A two-dimensional donor with Rashba coupling

In effective atomic units, H = ½p² + 3(σ_xp_y − σ_yp_x) − 1/r, with Pauli matrices σ. Enclose E, the lowest level with J_z = L_z + σ_z/2 = 3/2, in the 2D continuum.

Bounds are rounded outwards (lower ones down, upper ones up), and each ε up to which W ≥ 0 is proved is rounded down. Gaps and percentages come from the printed numbers.

Without the attraction, H₀ has the lowest band ½p² − √((3p_y)² + (3p_x)²). Its minimum is at |p| = 3, where the energy is E₀ = −3²/2 = −4.5.

Absorbing the coupling into a matrix gauge field costs at most (9 + 9)/2, so the diamagnetic inequality gives E ≥ −2 − 9 = −11. Giving 0.09p² to the attraction puts its lowest level in this sector, n = 3/2, at −(2/9)/0.18. Then the band of H₀ − 0.09p² starts at −3²/1.64 = −225/41. Together, E ≥ −6.723. From above, the trial function r e^(−λr) with n, m, spin = 3/2, 1, ↑ has ⟨H⟩ = 0.5λ² − (2/3)λ, and λ = 0.67 gives E ≤ −0.222.

To prove E ≥ ε, show that H − ε has no negative eigenvalue. For a share t of the kinetic energy, write H − ε = [t(p² + λ²)/2 − 1/r] + W. The bracket is diagonal in the Sturmians, which are Coulomb functions with the common exponent λ and ⟨1/r⟩ = 1. Its entries are tλn − 1, with n = radial nodes + |m| + ½, so only the first few are negative. If W ≥ 0, then W ≥ WP(PWP)⁻¹PW for any projector P (Aronszajn), and with P on a few Sturmians that leaves a finite matrix. For one function φ, with w = ⟨s, Wφ⟩ on each Sturmian s, the determinant changes sign, so that one negative eigenvalue is lifted, if ⟨φ, Wφ⟩ + Σw²/(tλn − 1) < 0. Sturmians left out of a table have w = 0.

Take t = 0.15, λ = 3.5 and ε = −6.22. Then the band of H₀ − 0.075p² starts at −3²/1.7 = −90/17. That is at least ε + tλ²/2 = −5.30125, so W ≥ 0. For the single Sturmian φ with n, m, spin = 3/2, 1, ↑,
  Wφ = [4.4625/r + 0.095 + 3(σ_xp_y − σ_yp_x)]φ.
The table has each operator's element between s and φ at λ = 1. By scaling, w is their sum with the weights 0.095/3.5 ≈ 0.027143 and 3, plus 4.4625 for s = φ.
s (n, m, spin) | overlap | σ_xp_y − σ_yp_x | w | tλn − 1 | w²/(tλn − 1)
3/2, 1, ↑ | 3/2 | 0 | 4.503 | −0.2125 | −95.42
5/2, 1, ↑ | −√3/2 | 0 | −0.02351 | 0.3125 | 0.0018
5/2, 2, ↓ | 0 | √3 | 5.196 | 0.3125 | 86.39
The last column and ⟨φ, Wφ⟩ = 4.503 add up to −4.5 < 0. That lifts the bracket's only negative entry, so E ≥ −6.22.

A mixture φ = Σ c·s does better, at t = 0.082, λ = 5 and ε = −6.07. Then the band of H₀ − 0.041p² starts at −3²/1.836 = −250/51. That covers ε + tλ²/2 = −5.045. With ⟨X⟩ for ⟨s, Xφ⟩ at λ = 5,
  w = ⟨s, Wφ⟩ = 4.59·n·c − 6.43⟨1⟩ + 3⟨σ_xp_y − σ_yp_x⟩.
s (n, m, spin) | c | ⟨1⟩ | ⟨σ_xp_y − σ_yp_x⟩ | w | tλn − 1 | w²/(tλn − 1)
3/2, 1, ↑ | 15 | 5.19282 | −17.3205 | 17.924 | −0.385 | −834.47
5/2, 1, ↑ | −4 | −4.31523 | 6.70820 | 1.9715 | 0.025 | 155.47
5/2, 2, ↓ | −10 | −5.670820 | 26.68787 | 1.7770 | 0.025 | 126.31
7/2, 1, ↑ | −1 | 0.431371 | 7.07107 | 2.3745 | 0.435 | 12.961
7/2, 2, ↓ | 3 | 4.33607 | −8.94427 | −6.5187 | 0.435 | 97.686
9/2, 1, ↑ | 0 | 0.38730 | −3.6742 | −13.513 | 0.845 | 216.10
9/2, 2, ↓ | 0 | −1.03923 | −2.73861 | −1.5336 | 0.845 | 2.7833
Here Σ cw = 221.3 and the last column sums to −223.2. Their total is negative, so E ≥ −6.07.

Now P takes all Sturmians with n ≤ N. The upper bound is Rayleigh–Ritz's in the same shells, with its own λ, and both are checked in interval arithmetic.
N | functions | λ | t | lower | upper | gap/binding | seconds, given λ
3/2 | 1 | 3.5 | 0.15 | −6.22 | −0.2 | 4.8 | 0.008
5/2 | 3 | 3.5 | 0.133 | −6.02 | −5.16 | 0.68 | 0.009
7/2 | 5 | 3.5 | 0.123 | −5.89 | −5.48 | 0.32 | 0.009
11/2 | 9 | 3.5 | 0.115 | −5.791 | −5.716 | 0.059 | 0.009
15/2 | 13 | 3.5 | 0.113 | −5.7677 | −5.7542 | 0.011 | 0.009
21/2 | 19 | 3.5 | 0.112 | −5.76274 | −5.76181 | 7.4e-4 | 0.009
29/2 | 27 | 3.5 | 0.112 | −5.7623518 | −5.762328 | 1.9e-5 | 0.01
41/2 | 39 | 3.5 | 0.11 | −5.762341992 | −5.762341902 | 7.1e-8 | 0.01
The binding energy obeys 1.262341902 ≤ E₀ − E ≤ 1.262341992, and relative gaps use its lower end. The earlier lower bounds fall short of the best upper one by 415% (diamagnetic inequality), 76% (shared kinetic energy), 36% (one-function projection) and 24% (mixture).

Perturbation theory from −2/9 adds −18 (|m| = 2) at second order. Its total, −18.2, is below the best lower bound by 985% of the binding energy.

At N = 29/2 and λ = 3.5, a small t leaves more Sturmians with tλn < 1, and a large t makes W ≥ 0 fail sooner:
t | 1/(tλ) | W ≥ 0 is proved up to ε = | lower
0.01 | 28.6 | −4.607 | none found
0.03 | 9.52 | −4.823 | −5.76265
0.06 | 4.76 | −5.155 | −5.762407
0.112 | 2.55 | −5.754 | −5.7623518
0.22 | 1.30 | −7.117 | −7.12

The best Ritz function's moments (uncertified), with the first trial's in brackets, are ⟨1/r⟩ ≈ 1.60 (0.447), ⟨r⟩ ≈ 0.784 (2.99), ⟨σ_xp_y − σ_yp_x⟩ ≈ −3.31 (0) and ⟨σ_z⟩ ≈ 0.0341 (1.00). The weights of abs(m) = 1 and 2 are 0.5171 and 0.4829.

Other levels, bounded the same way:
sector | level | lower | upper | level − E ≥ | ≤
J_z = 1/2 | 1 | −8.1872 | −8.1871 | −2.4249 | −2.4247
J_z = 5/2 | 1 | −5.3106 | −5.3105 | 0.4517 | 0.4519

Varying a factor on the coupling:
factor | E₀ | binding at least | at most
0.3 | −0.405 | 0.5426 | 0.5427
0.7 | −2.205 | 0.9740 | 0.9741
1 | −4.5 | 1.2623 | 1.2624
1.4 | −8.82 | 1.6130 | 1.6131